Casimir inequalities for the spin-½ Heisenberg J₁–J₂ chain

Each site n ∈ ℤ has a spin Sₙ of length ½ (ħ = 1), and

H = Σₙ [−Sₙ·Sₙ₊₁ + Sₙ·Sₙ₊₂].

Bound the ground-state energy per site, e, in exact rationals by adding angular momenta.

Bounds and percentage ranges are rounded outwards (lower ends down, upper ends up), but a fraction's decimal after ≈ is rounded to the nearest. The gap and percentages come from the printed bounds.

Averaged over n, let x = ⟨Sₙ·Sₙ₊₁⟩ and y = ⟨Sₙ·Sₙ₊₂⟩, so that e = −x + y. A block here is two groups of spins, with one coupling inside each and one between them. The pairs in a group of total length A add up to [A(A + 1) − Σs(s + 1)]/2, and groups of lengths A ≥ B have a scalar product in [−B(A + 1), AB]. A block's lowest level is a linear inequality on the means, and a linear program combines these.

Single bonds give x ≤ 1/4 and y ≥ −3/4, so e ≥ −1/4 − 3/4 = −1.

Blocks of three spins:
- With S₁ + S₃ of length 0 or 1, −2 S₂·(S₁ + S₃) + S₁·S₃ is at least 0 − 3/4 = −3/4 or −1 + 1/4 = −3/4, so −4x + y ≥ −3/4 (the last optimum had −7/4).
- S₃·(S₁ + S₅) ≥ −½×(1 + 1), so y ≥ −1/2 (was −3/4).
Then e = (1/4)(−4x + y) + (3/4)y ≥ −3/16 − 3/8 = −9/16 = −0.5625. An optimal point is x = 1/16, y = −1/2. Such blocks of four, five or six gain nothing in x and y alone.

Bring in the uncoupled p = ⟨Sₙ·Sₙ₊₃⟩, q = ⟨Sₙ·Sₙ₊₄⟩ and r = ⟨Sₙ·Sₙ₊₅⟩, which must cancel in the end:
- With S₁ + S₃ + S₆ of length ½ or 3/2, −3 S₂·(S₁ + S₃ + S₆) + S₁·S₃ + S₁·S₆ + S₃·S₆ is at least −3/4 − 3/4 = −3/2 or −9/4 + 3/4 = −3/2, so −6x + y + p − 3q + r ≥ −3/2.
- With S₂ + S₄ + S₆ and S₁ + S₃ of lengths (½, 0), (½, 1), (3/2, 0) or (3/2, 1), −6 (S₁ + S₃)·(S₂ + S₄ + S₆) + 4 (S₂·S₄ + S₂·S₆ + S₄·S₆) + 3 S₁·S₃ is at least 0 − 3 − 9/4 = −21/4, −3 − 3 + 3/4 = −21/4, 0 + 3 − 9/4 = 3/4 or −9 + 3 + 3/4 = −21/4, so −18x + 11y − 12p + 4q − 6r ≥ −21/4.
- With S₁ + S₂ of length 0 or 1, −2 S₆·(S₁ + S₂) + S₁·S₂ is at least 0 − 3/4 = −3/4 or −1 + 1/4 = −3/4, so x − 2q − 2r ≥ −3/4.
- (S₁ + S₃ + S₅)² ≥ 3/4 (spin ½ or more) puts its three pairs' sum at or above (3/4 − 3×3/4)/2, so 2y + q ≥ −3/4.
Then e = (4/103)(−4x + y) + (12/103)(−6x + y + p − 3q + r) + (1/103)(−18x + 11y − 12p + 4q − 6r) + (3/103)(x − 2q − 2r) + (38/103)(2y + q) ≥ −3/103 − 18/103 − 21/412 − 9/412 − 57/206 = −57/103 ≈ −0.5534. An optimal point is x = 27/412, y = −201/412, p = −51/412, q = 93/412, r = 75/412.

All two-group blocks of up to six among seven consecutive spins, with 6 unknowns, stay at −57/103. The uncoupled p, q and r were picked with hindsight, by trying subsets of the means in this program's certificate.

From above, take products of blocks in which two groups at full length are coupled to their least total spin. The projection theorem gives the moments, and a bond between blocks has their product. Periods of 1, 2, 3, 4 and 6 sites were searched.
- Single spins, repeated every four sites: point S₁, S₂ up and S₃, S₄ down. Then x = (2×1/4 − 2×1/4)/4 = 0 and y = −1/4, so e ≤ −1/4 = −0.25.
- Pairs, repeated every four sites: couple S₁ with S₃ to a singlet, so that ⟨S₁·S₃⟩ = −3/4; likewise S₂ with S₄. Then x = 0 and y = (−2×3/4 + 2×0)/4 = −3/8, so e ≤ −3/8 = −0.375.
- Up to four spins: nothing lower was found.

Numerically, weighted clusters of 13 spins certify e ≥ −0.472 (3 s), and a matrix-product state of bond dimension 32 certifies e ≤ −0.457 (1 s). The gap between the rational bounds −57/103 and −3/8 is 0.178, about 39% of |e| ≈ 0.457. By the numerical bounds, the rational lower bound's own error is 45 to 55% of that gap.

The matrix-product state has x = 0.026, y = −0.431, p = −0.051, q = 0.171 and r = 0.036 (uncertified). Its excess over −57/103 is the sum of each inequality's slack times its multiplier:

inequality | slack | multiplier | product
−4x + y ≥ −3/4 | 0.215 | 4/103 | 0.008
−6x + y + p − 3q + r ≥ −3/2 | 0.385 | 12/103 | 0.045
−18x + 11y − 12p + 4q − 6r ≥ −21/4 | 1.121 | 1/103 | 0.011
x − 2q − 2r ≥ −3/4 | 0.362 | 3/103 | 0.011
2y + q ≥ −3/4 | 0.059 | 38/103 | 0.022

These products, from the rounded means, add up to 0.097.

With coupling J on the y bonds, e = −x + Jy. Leaving out the uncoupled pairs, the inequalities above give:

J | optimal x, y | e ≥
0 to 1/4 | 1/4, 1/4 | −1/4 + (1/4)J
1/4 to 4 | 1/16, −1/2 | −1/16 − (1/2)J